A Peierls distortion of the Hubbard model on the tetramerized chain at n = 1/2

Spin-½ electrons move on an infinite one-dimensional lattice with sites A, B, C, D, E, F, G and L in each cell. Each cell's bonds, with the far end's cell offset in brackets, are of three types:
  α (in tetramers): A–B, C–D, E–F, G–L, with t = 1
  β (in tetramers): B–C, F–G, with t = 1
  γ (between tetramers): D–E, L–A(1), with t = 0.5
Each site has two bonds.

  H = −Σ_bonds t T_ij + Σ_sites U d_i,

with T_ij = Σ_σ (c†_iσ c_jσ + h.c.), n_i = n_i↑ + n_i↓ and d_i = n_i↑ n_i↓. Here U = 8. There are n = 1/2 electrons per site, or 4 per cell, and e is the ground-state energy per site. A static distortion multiplies t by 1 + u on A–B and C–D, and by 1 − u on E–F and G–L, at an elastic cost Ku² per site, with |u| ≤ 1. For which K does the minimum of Φ = e(u) + Ku² provably lie at u ≠ 0, and where?

Bounds on e, Φ and |u| are rounded outwards (lower ones down, upper ones up), and the limits on K down. Gaps come from the printed numbers.

Lower bounds come from Anderson's argument. In a symmetry-averaged state equivalent terms have equal means, so one cell of H − μ Σ n_i has the same mean as any cluster operator h with the same total coefficient for each type of term. That mean is at least the lowest level of h over all particle numbers, or the sum of these if several clusters share h. The equivalent sites are A ~ D ~ E ~ L and B ~ C ~ F ~ G. At u ≠ 0 only the symmetries that keep the distortion count, so some types split. The coefficients are optimized on the sites B0 C0 D0 E0 (I) and E0 F0 G0 L0 (II), and then on A0 B0 C0 D0 E0 F0 G0, there with T_ij and S_i·S_j allowed on further pairs (S_i the spin at i), in 1 s a point. Sites are named by position, so B1 is site B of cell 1. Upper bounds are from matrix-product states of bond dimension up to 56. The gap between the two is given relative to the energy 0.6389 that the undistorted trial state gains over uncorrelated sites, filled at random so as to minimize just the on-site terms. These have energy 0.

At u = 0, with sites numbered from 1 as listed, the coefficients on four sites, at μ = −0.19, round to
  h on I = −2.64 T_23 − 0.96 T_12 − T_34 + 21.02 d_3 + 4.9 d_4 + 3.12 d_1 + 14 d_2 + 0.96 n_3 − 0.18 n_4 − 0.19 n_1 + 0.56 n_2.
  h on II = −1.36(T_12 + T_34)/2 − 1.04 T_23 + 6.08(d_1 + d_4)/2 + 14.88(d_2 + d_3)/2 − 0.02(n_1 + n_4)/2 + 0.39(n_2 + n_3)/2.
With 0, 1, 2, … electrons the lowest levels are about 0.00, −2.33, −3.098, −3.060, −1.20, 2.25, 7.13, 22.46, 45.34 on I; 0.00, −1.23, −1.740, −1.60, −0.69, 2.44, 5.69, 12.94, 21.70 on II. The proved minima give e ≥ [−3.0985 − 1.7402 − 0.19 × 4]/8 ≥ −0.6999.

At u = 0.5, the coefficients on four sites, at μ = −0.39, round to
  h on I = −3 T_23 − T_12 − T_34 + 16 d_3 + 2.05 d_1 + 13.95 d_2 + 8.33 d_4 + 0.78 n_3 − 0.02 n_1 + 0.8 n_2 + 0.04 n_4.
  h on II = −(T_12 + T_34)/2 − T_23 + 7.67(d_1 + d_4)/2 + 16(d_2 + d_3)/2 + 0.74(n_1 + n_4)/2 + 0.78(n_2 + n_3)/2.
The levels are about 0.00, −2.59, −3.284, −3.10, −1.51, 1.33, 9.68, 24.52, 43.53 on I; 0.00, −0.820, −0.819, −0.33, 0.88, 5.07, 9.34, 17.27, 26.71 on II. The proved minima give e ≥ [−3.2841 − 0.8201 − 0.39 × 4]/8 ≥ −0.7081. A separate certificate, not shown, has less rounded coefficients, and its own minima over all particle numbers give −0.7080.

The table's other lower bounds, including all those on 7 sites, come from separate certificates that are not shown. Unless stated otherwise, what follows uses the better lower bound in each row.
u | lower bound, 4 sites | lower bound, 7 sites | upper bound | gap
0 | −0.6999 | −0.6482 | −0.6389 | 1.5%
0.1 | −0.7026 | −0.6497 | – | –
0.2 | −0.7017 | −0.6508 | −0.6404 | 1.6%
0.3 | −0.7018 | −0.6532 | −0.6425 | 1.7%
0.4 | −0.7039 | −0.6571 | −0.6457 | 1.8%
0.5 | −0.7080 | −0.6627 | −0.6506 | 1.9%
0.6 | −0.7143 | −0.6706 | −0.6583 | 1.9%
0.8 | −0.7357 | −0.6957 | −0.6892 | 1.0%
1 | −0.7765 | −0.7382 | – | –

The lattice distorts if some trial state has Φ below the lower bound at u = 0:
  u = 0.2: −0.6404 is too high
  u = 0.3: −0.6425 is too high
  u = 0.4: −0.6457 is too high
  u = 0.5: (−0.6482 + 0.6506)/0.5² proves it for K < 0.009
  u = 0.6: (−0.6482 + 0.6583)/0.6² proves it for K < 0.028
  u = 0.8: (−0.6482 + 0.6892)/0.8² proves it for K < 0.064
So u ≠ 0 for every K < 0.064. The bound from four sites would prove nothing. If the trial energy at u = 0 were exact, the limit would be 0.078.

A symmetry reverses u, and e is concave in u since H is linear in it. So between grid points e lies above the chords of the lower bounds. At K = 0.051 the best trial state has Φ ≤ −0.6892 + 0.051 × 0.8² ≤ −0.6565.
range of u | slope of the chord | Φ is at least | verdict
0 to 0.1 | −0.015 | −0.6492 | excluded
0.1 to 0.2 | −0.011 | −0.6492 | excluded
0.2 to 0.3 | −0.024 | −0.6489 | excluded
0.3 to 0.4 | −0.039 | −0.6490 | excluded
0.4 to 0.5 | −0.056 | −0.6500 | excluded
0.5 to 0.6 | −0.079 | −0.6523 | excluded
0.6 to 0.8 | −0.1255 | −0.6631 | possible
0.8 to 1 | −0.2125 | −0.6872 | possible
Solving for the crossings, and rounding outwards, leaves 0.67 ≤ |u| ≤ 1.

At K = 0.035, u = 0.8 gives Φ ≤ −0.6668, which leaves 0.71 ≤ |u| ≤ 1. At K = 0.1, u = 0 gives Φ ≤ −0.6389, which leaves |u| ≤ 0.48. At K = 0.3, u = 0 gives Φ ≤ −0.6389, which leaves |u| ≤ 0.2.